Bounds from closed walks for the attractive Hubbard model on the body-centred cubic lattice at n = 1

Spin-½ electrons move on an infinite three-dimensional lattice. The bond vectors, in the lattice basis, are (1,0,0), (0,1,0), (0,0,1), (1,1,1). Each site has eight bonds.

  H = −Σ_bonds t T_ij + Σ_sites U d_i,

with T_ij = Σ_σ (c†_iσ c_jσ + h.c.), n_i = n_i↑ + n_i↓ and d_i = n_i↑ n_i↓. Here t = 1 and U = −3. There is n = 1 electron per site, and e is the ground-state energy per site. What do closed walks prove about e and ⟨d⟩?

Bounds are rounded outwards (lower ones down, upper ones up). Gaps come from the printed bounds.

The Langer–Mattis bound. The lattice is bipartite, so averaging over particle–hole conjugation makes every ⟨n_iσ⟩ = ½. Then b_iσ = (2n_i,−σ − 1)c_iσ has {b, b†} = 1 and ⟨{c, b†}⟩ = 0, so c and b obey Pauli's principle as two orbitals would. Since d = (c†b + b†c)/4 + n_σ/2, H is quadratic in them apart from U/4 per site, and a level ε of the hopping matrix gives the block [[ε, −0.375], [−0.375, 0]] for each spin. Filling the negative levels gives
  e ≥ −0.75 − avg √(ε² + 0.5625),
where avg is the mean over that matrix's spectrum. The Fermi sea in a staggered potential ±Δ, averaged over its sign, has ⟨d_i⟩ = ¼ + m_i², m_i being its staggered shift of ⟨n_i↑⟩. With |U|m² ≥ 2Δm − Δ²/|U|,
  e ≤ −0.75 + Δ²/3 − avg √(ε² + Δ²).

The band is ε = −2 cos k₁ − 2 cos k₂ − 2 cos k₃ − 2 cos(k₁ + k₂ + k₃). Let w count the walks of j steps to each site. Then Σw², averaged over the start, is M_2j = avg ε^2j.
  From the origin, by j:
    1: 1 on (−1,−1,−1), (−1,0,0), (0,−1,0), (0,0,−1), (0,0,1), (0,1,0), (1,0,0), (1,1,1). Σw² = 8.
    2: 8 on (0,0,0); 4 on 6 sites; 2 on 12 sites; 1 on 8 sites. Σw² = 216.
    3: 27 on 8 sites; 9 on 24 sites; 3 on 24 sites; 1 on 8 sites. Σw² = 8000.
    4: 216 on (0,0,0); 144 on 6 sites; 96 on 12 sites; 64 on 8 sites; 36 on 6 sites; 24 on 24 sites; 16 on 24 sites; 6 on 12 sites; 4 on 24 sites; 1 on 8 sites. Σw² = 343000.
    5: 1000 on 8 sites; 500 on 24 sites; 250 on 24 sites; 125 on 8 sites; 100 on 24 sites; 50 on 48 sites; 25 on 24 sites; 10 on 24 sites; 5 on 24 sites; 1 on 8 sites. Σw² = 16003008.
    6: 8000 on (0,0,0); 6000 on 6 sites; 4500 on 12 sites; 3375 on 8 sites; 2400 on 6 sites; 1800 on 24 sites; 1350 on 24 sites; 720 on 12 sites; 540 on 24 sites; 400 on 6 sites; 300 on 24 sites; 225 on 24 sites; 216 on 8 sites; 120 on 24 sites; 90 on 48 sites; 36 on 24 sites; 20 on 12 sites; 15 on 24 sites; 6 on 24 sites; 1 on 8 sites. Σw² = 788889024.
So M_2 = 8, M_4 = 216, M_6 = 8000, M_8 = 343000, M_10 = 16003008 and M_12 = 788889024.

In x = ε², the square root has negative even derivatives and positive odd ones. So Gauss's quadrature overestimates its mean, and Radau's, with an extra node at x = 0, underestimates it.
  One Gauss node, at M_2: e ≥ −0.75 − √(8 + 0.5625) ≥ −3.6762.
  One Radau node, at M_4/M_2 = 27 with weight M_2²/M_4 = 8/27, and Δ = 1.2: −0.75 + 0.48 − (19/27) × 1.2 − (8/27)√(27 + 1.44) gives e ≤ −2.6945.
More nodes are zeros of the orthogonal polynomials P_(j+1) = εP_j − a_j P_(j−1), with a_j = 8, 19, 271/19, 89161/5149, ≈15.008, ≈16.834. Numbers marked ≈ are rounded from exact fractions, which the later steps use. An equation with ≈ has rounded coefficients, and the nodes solve the exact one. Each sum is of weight × square root, and its bound is certified from unrounded values.
  Gauss, to M_6: 19x² − 784x + 2168 = 0 at 2.98061 and 38.28255; 0.85782 × 1.88232 + 0.14218 × 6.23258 ≈ 2.50084, so e ≥ −3.2509.
  Radau, to M_8, Δ = 1.01: 271x² − 15875x + 157625 = 0 at 12.66912 and 45.91021; 0.56565 × 1.01000 + 0.35922 × 3.69989 + 0.07513 × 6.85057 ≈ 2.41506, so e ≤ −2.8250.
  Gauss, to M_10: x³ − 73.588x² + 1200.9x − 1712.5 ≈ 0 at 1.57469, 21.55197 and 50.46094; 0.74485 × 1.46191 + 0.20921 × 4.70260 + 0.04594 × 7.14307 ≈ 2.40089, so e ≥ −3.1509.
  Radau, to M_12, Δ = 0.94: x³ − 90.422x² + 2187.1x − 11504 ≈ 0 at 7.26891, 29.49501 and 53.65806; 0.48145 × 0.94000 + 0.36027 × 2.85526 + 0.12878 × 5.51168 + 0.02950 × 7.38523 ≈ 2.40889, so e ≤ −2.8643.
Walks of 16 steps give −3.1144 ≤ e ≤ −2.8801, and of 24 steps give −3.0908 ≤ e ≤ −2.8909, and of 32 steps give −3.0847 ≤ e ≤ −2.8938, in 0.2 s. By Radau's rule the lower formula is at most −3.0800.

Anderson's bound instead spreads one cell of H − μN over equivalent terms of an operator h on the sites 000 001 011 101 111 112, numbered from 1, and takes its lowest level over all particle numbers. Sites are named by position, so 100 is the site at (1,0,0). The best weights, at μ = −1.5, round to
  h = −4(T_12 + T_15 + T_23 + T_24 + T_26 + T_35 + T_45 + T_56)/8 − 3(d_2 + d_5)/2 + 1.5(n_2 + n_5)/2.
With 0, 1, 2, … electrons the lowest levels are about 0.00, −1.09, −2.338, −2.338, −2.338, −2.338, −2.338, −2.338, −2.338, −2.338, −2.338, −1.09, 0.00. The proved minimum gives e ≥ −2.3378 − 1.5 = −3.8378.
Below, U varies, and the best bounds' gap is relative to U/2 minus the upper bound.
U | Langer–Mattis | cluster | upper bound | gap
−0.75 | −2.3091 | −3.0678 | −2.2202 | 4.8%
−1.5 | −2.5465 | −3.3162 | −2.4335 | 6.7%
−3 | −3.0847 | −3.8378 | −2.8938 | 14%
−6 | −4.2900 | −4.9617 | −3.9908 | 30%
−12 | −6.9308 | −7.4389 | −6.5995 | 55%
The cluster is better in no row. At large |U| the two formulas tend to U/2 − 16/|U| and U/2 − 8/|U|.

Thus, at U = −3, −3.0847 ≤ e ≤ −2.8938. The lower bound comes from walks of 32 steps, by a separate certificate that is not shown. Since e is concave in U with slope ⟨d⟩, the chord to U = 0 gives ⟨d⟩ ≥ (−2.1035 + 2.8938)/3 ≥ 0.263, and that to U = −12 gives ⟨d⟩ ≤ (−2.8938 + 6.9308)/9 ≤ 0.449. The bound −2.1035 at U = 0 is from the same Gauss rule. Uncertified, the 32-step lower bound's slope is 0.378.